XY network of six spins with a mode that stretches two bonds

With Pauli matrices X, Y, Z, and no cut-off on the quanta, whose energy is the unit,
H = h + a†a + gV(a + a†), g = 0.5,
h = 0.25(Z₁ + Z₂ + Z₃ + Z₄ + Z₅ + Z₆) − 0.25(X₁X₂ + Y₁Y₂ + X₁X₄ + Y₁Y₄ + X₂X₃ + Y₂Y₃ + X₂X₅ + Y₂Y₅ + X₂X₆ + Y₂Y₆ + X₃X₄ + Y₃Y₄ + X₃X₆ + Y₃Y₆ + X₄X₅ + Y₄Y₅ + X₄X₆ + Y₄Y₆ + X₅X₆ + Y₅Y₆),
V = X₂X₃ + Y₂Y₃ + X₄X₅ + Y₄Y₅.
Enclose the lowest energy E.

Bounds are rounded outwards (lower ones down, upper ones up). Gaps come from the printed numbers.

h has the lowest level −3.242. With |A|² = A†A, dropping |a + gV|² leaves h − 0.25V² ≥ −6.050, where
V² = 4 − 2(Z₂Z₃ + Z₄Z₅) + 2(X₂X₃X₄X₅ + X₂X₃Y₄Y₅ + Y₂Y₃X₄X₅ + Y₂Y₃Y₄Y₅).
The bound ignores the commutators
C = [h, V] = −0.5i(X₁Z₂Y₃ − Y₁Z₂X₃ + X₁Z₄Y₅ − Y₁Z₄X₅ − X₂Z₃Y₄ + Y₂Z₃X₄ − Z₂X₃Y₅ + Z₂Y₃X₅ − X₂Z₃Y₆ + Y₂Z₃X₆ − Z₂X₃Y₆ + Z₂Y₃X₆ + X₂Y₄Z₅ − Y₂X₄Z₅ + X₃Z₄Y₅ − Y₃Z₄X₅ − X₄Z₅Y₆ + Y₄Z₅X₆ − Z₄X₅Y₆ + Z₄Y₅X₆),
D = [V, C] = X₁X₂ + Y₁Y₂ + X₁X₄ + Y₁Y₄ + X₂X₆ + Y₂Y₆ + X₃X₆ + Y₃Y₆ + X₄X₆ + Y₄Y₆ + X₅X₆ + Y₅Y₆ + 2(X₂X₅ + Y₂Y₅ + X₃X₄ + Y₃Y₄) − 2(X₂Z₃Z₄X₅ + Y₂Z₃Z₄Y₅ + Z₂X₃X₄Z₅ + Z₂Y₃Y₄Z₅),
C†C = 5 + 0.5(X₁X₃ + Y₁Y₃ − Z₁Z₃ + X₁X₅ + Y₁Y₅ − Z₁Z₅ + X₂X₃ + Y₂Y₃ + X₂X₆ + Y₂Y₆ − Z₂Z₆ + X₃X₆ + Y₃Y₆ − Z₃Z₆ + X₄X₅ + Y₄Y₅ + X₄X₆ + Y₄Y₆ − Z₄Z₆ + X₅X₆ + Y₅Y₆ − Z₅Z₆) + X₁X₆ + Y₁Y₆ − 2(Z₂Z₄ + Z₃Z₅) + 0.5(X₁X₂X₃X₄ + X₁Y₂X₃Y₄ − X₁Z₂X₃Z₄ + Y₁X₂Y₃X₄ + Y₁Y₂Y₃Y₄ − Y₁Z₂Y₃Z₄ + X₁X₂X₃X₆ + X₁Y₂X₃Y₆ + Y₁X₂Y₃X₆ + Y₁Y₂Y₃Y₆ + X₁X₂X₄X₅ + X₁Y₂Y₄X₅ − X₁Z₂Z₄X₅ + Y₁X₂X₄Y₅ + Y₁Y₂Y₄Y₅ − Y₁Z₂Z₄Y₅ + X₁X₄X₅X₆ + X₁Y₄X₅Y₆ + Y₁X₄Y₅X₆ + Y₁Y₄Y₅Y₆ + X₂Z₃X₄Z₅ + X₂Z₃Z₄X₅ + Y₂Z₃Y₄Z₅ + Y₂Z₃Z₄Y₅ + Z₂X₃X₄Z₅ + Z₂Y₃Y₄Z₅ + X₂X₃X₄X₆ + X₂Y₃X₄Y₆ + Y₂X₃Y₄X₆ + Y₂Y₃Y₄Y₆ − Z₂X₃Z₄X₆ − Z₂Y₃Z₄Y₆ + X₂X₃X₅X₆ + X₂Y₃Y₅X₆ − X₂Z₃Z₅X₆ + Y₂X₃X₅Y₆ + Y₂Y₃Y₅Y₆ − Y₂Z₃Z₅Y₆ + X₂X₄X₅X₆ + X₂X₄Y₅Y₆ + Y₂Y₄X₅X₆ + Y₂Y₄Y₅Y₆ − Z₂Z₄X₅X₆ − Z₂Z₄Y₅Y₆ + X₃X₄X₅X₆ + X₃Y₄X₅Y₆ + Y₃X₄Y₅X₆ + Y₃Y₄Y₅Y₆ − Z₃X₄Z₅X₆ − Z₃Y₄Z₅Y₆) + 2(X₂X₃X₄X₅ + X₂Y₃X₄Y₅ + Y₂X₃Y₄X₅ + Y₂Y₃Y₄Y₅ + Z₂Z₃Z₄Z₅) + Z₂X₃Z₄X₅ + Z₂Y₃Z₄Y₅ − 0.5(X₁X₂Z₃Z₄Y₅Y₆ − X₁Y₂Z₃Z₄Y₅X₆ + X₁Z₂X₃Z₄Y₅Y₆ + X₁Z₂Y₃X₄Z₅Y₆ − X₁Z₂Y₃Y₄Z₅X₆ + X₁Z₂Y₃Z₄X₅Y₆ − Y₁X₂Z₃Z₄X₅Y₆ + Y₁Y₂Z₃Z₄X₅X₆ − Y₁Z₂X₃X₄Z₅Y₆ + Y₁Z₂X₃Y₄Z₅X₆ + Y₁Z₂X₃Z₄Y₅X₆ + Y₁Z₂Y₃Z₄X₅X₆) + X₁Z₂Y₃Z₄Y₅X₆ + Y₁Z₂X₃Z₄X₅Y₆.

Eigenstates have ⟨[H, Va]⟩ = ⟨(C − V)a − gV²⟩ = 0. Adding cg times this and its adjoint turns the square into |a + g(1 − c)V − gcC|², and leaves h − g²[(1 + c²)V² − c(1 − c)D + c²C†C]. Its lowest level, a lower bound on E for any c, is at least −6.006 at c = 0.03, −5.988 at 0.05, −5.978 at 0.1, −6.020 at 0.15 and −6.114 at 0.2 (near the best of eleven values tried, 10 ms in all). For c = 0.1 the operator is
h − 0.2525V² + 0.0225D − 0.0025C†C.

The adiabatic bound works with the coordinate q = (a + a†)/2 instead. The zero-point energy of an oscillator of frequency κ gives a†a ≥ (1 − κ²)q² − (1 − κ)/2, and what is left can be minimized at each q. The lowest level of h + qV is concave in q, so it lies above its chords, and its slope is at most 4 in size. At q = −2.4, −2, …, 2.4 it is at least −11.421, −9.882, −8.371, −6.904, −5.517, −4.27, −3.242, −2.521, −3.026, −4.507, −6.055, −7.625, −9.204. With κ = 0.05 the worst piece is −2.327 + 3.7775q + 0.9975q² − 0.475, at q ≈ −1.893, so E ≥ −6.379. A finer and wider grid gives −6.375 at κ = 0.05, and a coherent state at q = −1.9 gives E ≤ −5.890.

Ritz gives −4.156 with 1 quantum, −4.757 with 2, −5.447 with 4, −5.872 with 8 and −5.9123532 with 16. From below, E ≥ x if every 64×64 pivot Fₙ = h + n − x − (n + 1)g²VFₙ₊₁⁻¹V is positive, where a completed square shows Fₙ ≥ n/2 for large n. With that and Ritz at 33 quanta, E is in [−5.9123580, −5.9123579] (0.1 s). Relative to the shift from h's level (≈ 2.67) the gaps are 5.2% (square), 2.5% (commutator) and 17% (adiabatic).

uncertified means | h | V² | D | C†C
lowest level at c = 0 | −2.54 | 14.05 | 7.12 | 14.12
at c = 0.1 | −2.40 | 14.51 | 5.64 | 14.63
Ritz state, with ⟨a†a⟩ ≈ 3.6 | −2.31 | 14.73 | 5.02 | 14.71

As g varies, with the lower bounds on the left:
g | square | commutator (c) | adiabatic (κ) | E | coherent state
0.125 | −3.360 | −3.345 (0.15) | −3.564 (0.7) | [−3.335, −3.334] | −3.324
0.25 | −3.764 | −3.711 (0.15) | −4.034 (0.35) | [−3.672, −3.671] | −3.637
0.375 | −4.610 | −4.530 (0.1) | −4.885 (0.15) | [−4.461, −4.460] | −4.420
0.5 | −6.050 | −5.978 (0.1) | −6.375 (0.05) | [−5.913, −5.912] | −5.890
0.75 | −10.751 | −10.713 (0.05) | −11.169 (0.05) | [−10.677, −10.676] | −10.670
1 | −17.640 | −17.618 (0.02) | −18.096 (0) | [−17.598, −17.597] | −17.595